Sums of squares for the gap of a qutrit chain with a matrix-product ground state

On an infinite chain with the states |0⟩, |1⟩, |2⟩, Ω has amplitudes ⋯A(s₁)A(s₂)⋯, where
A(0) = [[1,1], [1,−2]]
A(1) = [[3,1], [3,1]]
A(2) = [[2,−2], [2,1]]
In H = Σhᵢ, each h projects 2 adjacent sites on the kernel of their density matrix in Ω. Bound the bulk gap Δ.

All bounds are rounded outwards (lower ones down, upper ones up). The percentage width comes from the printed bounds.

The entries of A(s₁)A(s₂) give the 2-site states that occur in Ω:
(1,1): 2|00⟩ + 6|01⟩ + 4|02⟩ + 4|10⟩ + 12|11⟩ + 8|12⟩
(1,2): −|00⟩ + 2|01⟩ − |02⟩ + |10⟩ + 4|11⟩ − 5|12⟩ + 6|20⟩ − 6|22⟩
(2,1): −|00⟩ − 3|01⟩ − 2|02⟩ + 4|10⟩ + 12|11⟩ + 8|12⟩ + 3|20⟩ + 9|21⟩ + 6|22⟩
(2,2): 5|00⟩ − |01⟩ − 4|02⟩ + |10⟩ + 4|11⟩ − 5|12⟩ + 3|21⟩ − 3|22⟩
They span 4 of 9 dimensions. Products of length 2 span all 2×2 matrices and 3 sites have exactly 4 zero-energy states. So on any longer stretch those differ only by their end indices, and Ω is the infinite chain's only one. The range of h is the orthogonal complement, spanned by these vectors:
|02⟩ − 2|10⟩ + |11⟩ − |12⟩ + |22⟩
2|01⟩ − |11⟩ + 2|21⟩
2|00⟩ + |02⟩ + |10⟩ − |11⟩ + 2|20⟩ + |22⟩
|00⟩ − 3|01⟩ + 4|02⟩ − 2|10⟩ + |12⟩ + 2|21⟩ − 3|22⟩
|00⟩ − |01⟩ − 3|02⟩ − 4|10⟩ + 4|12⟩ + |20⟩ − |21⟩ − 3|22⟩

The transfer map E(X) = ΣA(s)XA(s)ᵀ is [[14,0,0,6], [14,3,0,−3], [14,0,3,−3], [14,3,3,6]] on X₁₁,X₁₂,X₂₁,X₂₂. From (x − 3)(x − 21)(x² − 2x + 36) = 0 its top eigenvalue is λ = 21, with left eigenvector L = [[16,1], [1,6]] and right R = [[12,7], [7,14]]. The next in modulus is 6.00e^(±0.45πi), so the correlation length is 0.798.

One site has density matrix [[278,379,−39], [379,1312,373], [−39,373,440]]/2030. A single mode Σₓe^(ikx)(Oₓ − ⟨O⟩)Ω is orthogonal to Ω, so Δ is at most its energy f/S, where f and S are the Fourier sums over all x of ⟨O₀†HOₓ⟩ and of the connected Cₓ = ⟨O₀†Oₓ⟩. Cₓ and S come from unrounded values:
O | ⟨O⟩ | C₀, C₁, C₂ | f | k | S | Δ ≤
|0⟩⟨0| | 0.137 | 0.118, −0.00107, −0.00190 | 0.1478 + 0.01345 cos k | π | 0.1169 | 1.15
|0⟩⟨1| | 0.187 | 0.611, 0.00884, 0.00576 | 0.827 − 0.000948 cos k | 0 | 0.638 | 1.30
|0⟩⟨2| | −39/2030 | 0.216, 0.000499, −0.00618 | 0.2357 − 0.04507 cos k | 0 | 0.2053 | 0.929
|1⟩⟨0| | 0.187 | 0.102, 0.00884, 0.00576 | 0.08628 − 0.01032 cos k | 0 | 0.1287 | 0.591
|1⟩⟨1| | 0.646 | 0.229, 0.0747, 0.00730 | 0.2415 + 0.05904 cos k | 0 | 0.3804 | 0.791
|1⟩⟨2| | 0.184 | 0.183, −0.00601, 0.0102 | 0.1761 + 0.01620 cos k | π | 0.2046 | 0.782
|2⟩⟨0| | −39/2030 | 0.137, 0.000499, −0.00618 | 0.09692 − 0.01026 cos k | π/3 | 0.1435 | 0.640
|2⟩⟨1| | 0.184 | 0.613, −0.00601, 0.0102 | 0.4827 + 0.02843 cos k | π | 0.6342 | 0.717
|2⟩⟨2| | 44/203 | 0.170, 0.0304, 0.0101 | 0.1628 + 0.02626 cos k | 0 | 0.2461 | 0.769
Optimizing a plane wave of one tensor B that replaces the A's on 1, 2, 3, 4, 5 sites (8, 24, 72, 216, 648 parameters, 2 s) gives Δ ≤ 0.1329, 0.1305, 0.13001, 0.12997, 0.12997 at k = 3π/8, 19π/48, 19π/48, 19π/48, 19π/48.

Lower bounds. Let εₘ be the least nonzero level of m consecutive terms with open ends. Terms more than 1 apart commute, so their products are ≥ 0, and ‖h‖ ≤ 1. Squaring the block and adding its translates, as Knabe did, then gives Δ ≥ (mεₘ − 1)/(m − 1), which no length below makes positive. More flexibly, a semidefinite program makes Σᵢⱼhᵢhⱼ/(m − |i − j|) − γΣhᵢ/m + Y⊗1 − 1⊗Y ≥ 0 on the block, where Y acts on the excited states of m − 1 terms, within each class of strings that they connect. Over all translates Y cancels and only distant products are missing, so H² ≥ γH and Δ ≥ γ.
m | largest matrix | εₘ ≥ | unknowns in Y | γ | seconds
2 | 27 | 0.1307 | 15 | 0.0598 | <0.01
3 | 81 | 0.1293 | 276 | 0.1228 | 0.08
4 | 243 | 0.1290 | 3003 | 0.12918 | 7

What mattered at m = 3. Each version of that inequality is limited by a worst block state (uncertified), whose products at distance 0, 1, … add up to about the best γ, in units of its energy. With Y = 0 it has 21, 50, 29% of its energy on successive terms, whereas Y forces equal shares.
version | products by distance | γ
Y = 0 | 1.000, −1.306, 0.001 | none
no products beyond distance 1 | 1.0000, −0.9054 | 0.0946
full | 1.000, −0.885, 0.008 | 0.1228

So 0.12918 ≤ Δ ≤ 0.12997, a width of 0.61% of the upper bound. A ring of 9 sites has gap 0.131 (uncertified), but these bounds are for the infinite chain.